Thermal magnetization of the spin-½ transverse-field Ising ferromagnet on the triangular lattice at T = 6

The infinite triangular lattice has a site at each integer (x,y). Bonds join sites that differ by (1,0), (0,1) or (1,−1). Each site has Pauli matrices X, Y, Z, and H is the sum of −XᵢXⱼ over bonds and −2 Zᵢ over sites. Bound ⟨Z₁⟩, where spin 1 is on the site at (0,0), in any equilibrium state at temperature T = 6 that has all of H's symmetries.

Bounds are rounded outwards (lower ones down, upper ones up), unless marked "about". Gaps come from the printed numbers.

In equilibrium no local operator a can lower the free energy, which gives the energy–entropy balance ⟨a†[H,a]⟩/T ≥ ⟨a†a⟩ ln(⟨a†a⟩/⟨aa†⟩). The right side is convex, and so at least its tangent (1 + t)⟨a†a⟩ − c⟨aa†⟩ whenever c ≥ eᵗ.

Number the nearby sites 2 = (1,0), 3 = (−1,0), 4 = (0,1), 5 = (0,−1), 6 = (1,−1), 7 = (−1,1), 8 = (2,0), 9 = (1,1), 10 = (2,−1). Then [H, X₁] = −4iY₁ and [H, Z₁] = 2iY₁X₂ + 2iY₁X₃ + 2iY₁X₄ + 2iY₁X₅ + 2iY₁X₆ + 2iY₁X₇, and so on. Symmetry, with complex conjugation, reduces the averages needed below to m₁ = ⟨Z₁⟩, m₂ = ⟨X₁X₂⟩, m₃ = ⟨Y₁Y₂⟩, m₄ = ⟨Z₁Z₂⟩, m₅ = ⟨X₂X₃⟩, m₆ = ⟨X₂X₅⟩, m₇ = ⟨Z₁X₂X₃⟩, m₈ = ⟨Z₁X₂X₅⟩ and m₉ = ⟨X₁X₂Z₄⟩. Each inequality is scaled to whole numbers.

For a lower bound:
a = X₂ has ⟨a†a⟩ = 1, ⟨aa†⟩ = 1 and ⟨a†[H,a]⟩ = 4m₁, and with t = 0, c = 1 gives m₁ ≥ 0.
So m₁ ≥ 0.

For an upper bound:
a = X₁X₂ + Y₁Y₂ + Z₁Z₂ has ⟨a†a⟩ = 3 − 2m₂ − 2m₃ − 2m₄, ⟨aa†⟩ = 3 − 2m₂ − 2m₃ − 2m₄ and ⟨a†[H,a]⟩ = 24m₂ − 8m₅ − 16m₆, and with t = 0, c = 1 gives 3m₂ − m₅ − 2m₆ ≥ 0.
a = X₂ − iY₂ has ⟨a†a⟩ = 2 + 2m₁, ⟨aa†⟩ = 2 − 2m₁ and ⟨a†[H,a]⟩ = 8 + 8m₁ + 12m₂, and with t = 1, c = 11/4 gives 17 − 49m₁ + 12m₂ ≥ 0.
a = X₂ − iY₂ − X₁Z₂ has ⟨a†a⟩ = 3 + 2m₁ + 2m₂, ⟨aa†⟩ = 3 − 2m₁ − 2m₂ and ⟨a†[H,a]⟩ = 12 + 14m₁ + 36m₂ + 4m₃ + 4m₅ + 8m₆ + 2m₇ + 4m₈ + 4m₉, and with t = 3/2, c = 9/2 gives 24 − 35m₁ − 24m₂ + 2m₃ + 2m₅ + 4m₆ + m₇ + 2m₈ + 2m₉ ≥ 0.
Stationarity, ⟨[H, X₁Y₂]⟩ = 0, gives −m₁ + 2m₂ − 2m₃ − m₇ − 2m₈ − 2m₉ = 0.
Added with weights 4, 3, 2, 2, these make 99 − 219m₁ + 4m₂ ≥ 0. As no m exceeds 1 in size, m₁ ≤ 103/219, about 0.470.

Imposing this for every a on k connected sites, at 12 equally spaced t up to ±1.1, with stationarity and positive density matrices on k + 1 sites, is a semidefinite program. Gaps are relative to the last interval's midpoint, 0.298.
k | shapes of k sites | unknown averages | m₁ ≥ | m₁ ≤ | gap | time
1 | 1 | 4 | 0.128 | 0.505 | 127% | 0.09 s
2 | 1 | 23 | 0.204 | 0.382 | 60% | 0.2 s
3 | 3 | 168 | 0.224 | 0.371 | 49% | 5 s

At k = 3, the range is [−0.961, 0.917] without the balance inequalities, [0.224, 0.689] with only the negative t, [0.191, 0.371] with only the positive t, and [0.218, 0.379] with four t up to ±0.9. Leaving out stationarity gives [0.217, 0.380]. At other temperatures, with the t spaced to suit, it is [0.078, 0.087] at T = 24, [0.142, 0.182] at T = 12, [0.289, 0.630] at T = 3 and [0.299, 0.843] at T = 3/2.